A ground-state bootstrap for a spin-½ chain with XZX, YY and X terms

Each site n ∈ ℤ has a spin ½, with Pauli matrices Xₙ, Yₙ, Zₙ, and

H = Σₙ [XₙZₙ₊₁Xₙ₊₂ + YₙYₙ₊₁ − 0.5 Xₙ].

Without a trial state, bound ⟨ZₙXₙ₊₂⟩ and the energy per site, e, in every translation-invariant ground state.

Bounds are rounded outwards (lower ones down, upper ones up). Widths and percentages come from the printed bounds.

A ground state is stationary and no local operator A can lower its energy, so ⟨[H, A]⟩ = 0 and ⟨A†[H, A]⟩ ≥ 0. Here

[H, Xₙ] = 2i(−Yₙ₋₁Zₙ − ZₙYₙ₊₁ + Xₙ₋₁YₙXₙ₊₁),
[H, Yₙ] = 2i(−0.5Zₙ + Xₙ₋₂Zₙ₋₁Zₙ − Xₙ₋₁XₙXₙ₊₁ + ZₙZₙ₊₁Xₙ₊₂),
[H, Zₙ] = 2i(0.5Yₙ + Yₙ₋₁Xₙ + XₙYₙ₊₁ − Xₙ₋₂Zₙ₋₁Yₙ − YₙZₙ₊₁Xₙ₊₂).

A semidefinite program over locally translation-invariant density matrices on four spins gives only ⟨ZₙXₙ₊₂⟩ ≥ −1. Each line adds one equation, or the real part of one inequality, rescaled and with its strings translated to the origin. It was picked for its gain and brevity, from up to 12 violated ones tried at that step. Its value at the previous optimum and the program's new bound follow.
- A = Y₁Z₂: ⟨2X₁ + Y₁Y₂ − Z₁Z₂ + 2Z₁X₃ + 2Y₁X₂Y₃ + 2X₁Z₂Z₃Z₄ − 2Y₁Y₂Z₃X₄⟩ = 0 (was −2.00), and now ⟨ZₙXₙ₊₂⟩ ≥ −0.910.
- A = X₁Y₂X₃: ⟨2X₁ + 2X₁Z₃ + 2Z₁X₃ + X₁Z₂X₃ + 2X₁Y₂Z₃Y₄ + 2Y₁Z₂Y₃X₄⟩ = 0 (was −6.47), and now ⟨ZₙXₙ₊₂⟩ ≥ −0.870.
- A = X₁X₂ − 2X₁Z₂ + 2Z₁X₂: ⟨2X₁ − 9Y₁Y₂ + 8Y₁Y₃ − 5X₁Z₂X₃ + 2X₁Z₂Z₃ − 2Z₁Z₂X₃⟩ ≥ 0 (was −4.06), and now ⟨ZₙXₙ₊₂⟩ ≥ −0.841.
- A = 2X₂ + iY₁Z₂: ⟨X₁ − 10Y₁Y₂ − 4Y₁Y₃ − 7X₁Z₂X₃ − 4Z₁X₂X₃⟩ ≥ 4 (was 0.34), and now ⟨ZₙXₙ₊₂⟩ ≥ −0.765.

Starting afresh from ⟨ZₙXₙ₊₂⟩ ≤ 1:
- A = Y₁Z₂: ⟨2X₁ + Y₁Y₂ − Z₁Z₂ + 2Z₁X₃ + 2Y₁X₂Y₃ + 2X₁Z₂Z₃Z₄ − 2Y₁Y₂Z₃X₄⟩ = 0 (was 2.00), and now ⟨ZₙXₙ₊₂⟩ ≤ 0.917.
- A = X₁Y₂X₃: ⟨2X₁ + 2X₁Z₃ + 2Z₁X₃ + X₁Z₂X₃ + 2X₁Y₂Z₃Y₄ + 2Y₁Z₂Y₃X₄⟩ = 0 (was 6.24), and now ⟨ZₙXₙ₊₂⟩ ≤ 0.859.
- A = X₂ − Y₁Y₂: ⟨3Y₁Y₂ + Z₁Z₂ + 2Z₁X₃ + 6X₁Z₂X₃ + 2Y₁X₂Y₃ − 2X₁Z₂Z₃Z₄ + 2Y₁Y₂Z₃X₄⟩ ≤ 0 (was 2.38), and now ⟨ZₙXₙ₊₂⟩ ≤ 0.804.
- A = Z₁Y₂: ⟨2X₁ + Y₁Y₂ − Z₁Z₂ + 2X₁Z₃ + 2Y₁X₂Y₃ − 2X₁Z₂Y₃Y₄ + 2Z₁Z₂Z₃X₄⟩ = 0 (was −0.79), and now ⟨ZₙXₙ₊₂⟩ ≤ 0.782.

Starting afresh from e ≤ 1.540:
- A = X₁ + 2iZ₁Y₂: ⟨4X₁ − 10Y₁Y₂ − 4Y₁Y₃ − 4X₁X₂Z₃ − 13X₁Z₂X₃⟩ ≥ 4 (was −20.74), and now e ≤ 0.159.
- A = X₁Z₂ − Z₁X₂: ⟨X₁ − 4Y₁Y₂ + 4Y₁Y₃ − 2X₁Z₂X₃⟩ ≥ 0 (was −3.33), and now e ≤ 0.007.
- A = X₁Y₂ + 3iX₁Z₂: ⟨5X₁ − 20Y₁Y₂ + 6Z₁X₂ − 11X₁Z₂X₃ + 6Y₁Y₂X₃⟩ ≥ 3 (was −1.00), and now e ≤ −0.023.

The state may be averaged over complex conjugation and over the Pauli strings that commute with H, which settles many equations. With the remaining ones that fit the window (for single strings A within it), and the inequalities of all A on k adjacent spins, the bounds are as follows. Widths are those of e, relative to the estimate |e| ≈ 1.30554 from the trial state below.

spins | k | equations | ⟨ZₙXₙ₊₂⟩ | e | width / |e| | time
3 | 1 | 1 | −0.987 to 0.987 | −2.001 to 0.147 | 165% | 0.06 s
4 | 2 | 6 | −0.508 to 0.586 | −1.441 to −0.294 | 88% | 0.1 s
5 | 3 | 28 | −0.370 to 0.231 | −1.4390 to −0.814 | 48% | 1 s
6 | 3 | 120 | −0.329 to 0.176 | −1.439 to −0.839 | 46% | 27 s

A matrix-product state of bond dimension 32 has ⟨ZₙXₙ₊₂⟩ = 0.0536 and proves e ≤ −1.30554. On five spins:

conditions | ⟨ZₙXₙ₊₂⟩
equations only | −0.626 to 0.619
equations, k = 1 | −0.592 to 0.604
equations, k = 2 | −0.444 to 0.461
equations, k = 3 | −0.370 to 0.231
e ≤ −1.30554 only | −0.155 to 0.292
equations, k = 3, e ≤ −1.30554 | −0.045 to 0.150

The interval from commutators, of width 0.601, is 1.3 times wider than the one from the trial energy, of width 0.447. On five spins positivity alone gives e ≥ −1.4394, and commutators raise that to −1.4390, closing about 0.3% of its gap to −1.30554. Without a trial state, the best bounds are −0.329 ≤ ⟨ZₙXₙ₊₂⟩ ≤ 0.176 and −1.439 ≤ e ≤ −0.839. They come from the first table's row for six spins. The programs' certificates are not printed.